Anticommutation bounds for Ising bonds with mixed axes in a field on an elongated triangular pyramid

With Pauli matrices X, Y, Z on 7 sites, H is the sum of
−3XᵢXⱼ on i–j = 1–4, 2–5, 3–6, 4–5, 4–6, 5–6
−2ZᵢZⱼ on i–j = 1–2, 1–3, 1–7, 2–3, 2–7, 3–7
−Zᵢ on every site
Bound its lowest eigenvalue E₀.

Bounds, including those on the stars' eigenvalues, are rounded outwards (lower ones down, upper ones up). Percentages come from the printed bounds.

The 19 terms alone give E₀ ≥ −6×3 − 6×2 − 7×1 = −37. If strings P anticommute in pairs, (Σ cP)² = Σ c². Split H into such groups, and add up their minima:
  −3X₁X₄ − 2Z₁Z₇ ≥ −√13
  −3X₂X₅ − 2Z₂Z₇ ≥ −√13
  −3X₃X₆ − 2Z₃Z₇ ≥ −√13
  −3X₄X₅ − Z₅ ≥ −√10
  −3X₄X₆ − Z₄ ≥ −√10
  −3X₅X₆ − Z₆ ≥ −√10
  the 7 terms left, one by one, ≥ −10
So E₀ ≥ −3×√13 − 3×√10 − 3×2 − 4×1 ≥ −30.304.

Halving some terms between two groups does better:
  −1.5X₁X₄ − 2Z₁Z₃ ≥ −2.5
  −1.5X₁X₄ − 2Z₁Z₇ ≥ −2.5
  −1.5X₂X₅ − 2Z₁Z₂ ≥ −2.5
  −1.5X₂X₅ − 2Z₂Z₇ ≥ −2.5
  −1.5X₃X₆ − 2Z₂Z₃ ≥ −2.5
  −1.5X₃X₆ − 2Z₃Z₇ ≥ −2.5
  −3X₄X₅ − Z₅ ≥ −√10
  −3X₄X₆ − Z₄ ≥ −√10
  −3X₅X₆ − Z₆ ≥ −√10
  the 4 terms left, one by one, ≥ −4
So E₀ ≥ −6×2.5 − 3×√10 − 4×1 ≥ −28.487.

Or split H into stars, each with the field on a site and half of each of its bonds. Their lowest eigenvalues are at least −4.273 for {1,2,3}, −4.61 for {4,5,6} and −4 for {7}, so E₀ ≥ −30.649.

From above, take a stabilizer state with Z₁ = Z₂ = Z₃ = Z₇ = X₄X₅ = X₄X₆ = +1. Then X₅X₆ = X₄X₅·X₄X₆ = +1, Z₁Z₂ = Z₁·Z₂ = +1, Z₁Z₃ = Z₁·Z₃ = +1, Z₁Z₇ = Z₁·Z₇ = +1, Z₂Z₃ = Z₂·Z₃ = +1, Z₂Z₇ = Z₂·Z₇ = +1 and Z₃Z₇ = Z₃·Z₇ = +1. The other 6 terms average 0, as each anticommutes with one of these (X₁X₄ with Z₁, X₂X₅ with Z₂, X₃X₆ with Z₃, Z₄ with X₄X₅, Z₅ with X₄X₅, Z₆ with X₄X₆). So E₀ ≤ −3×3 − 6×2 − 4×1 = −25.

Diagonalization certifies −27.16515 ≤ E₀ ≤ −27.16514. Relative to that upper bound, the groups are 4.9% off, the stars 13% and the stabilizer state 8.0%. A moment bound minimizes ⟨H⟩ requiring only ⟨O†O⟩ ≥ 0, for O in the span of 1 and:
  the 21 single Paulis (17 moments after symmetry): E₀ ≥ −31.230, 15% off
  the 19 terms, knowing only which anticommute (Lovász): E₀ ≥ −27.980, 3.0% off
  the terms, with their true products (34 moments): E₀ ≥ −27.352, 0.69% off
  + all strings on a site or bond (147 moments, 0.2 s): E₀ ≥ −27.1656, 0.0017% off
  + products of touching terms (157 moments, 0.2 s): E₀ ≥ −27.1652, <0.001% off
  + products of any two terms (255 moments, 1 s): E₀ ≥ −27.1652, <0.001% off

Uncertified means of each type of term:
term | Lovász | last relaxation | a ground state
XX | 0.732 | 0.690 | 0.690
ZZ | 0.857 | 0.873 | 0.873
Z | 0.646 | 0.611 | 0.611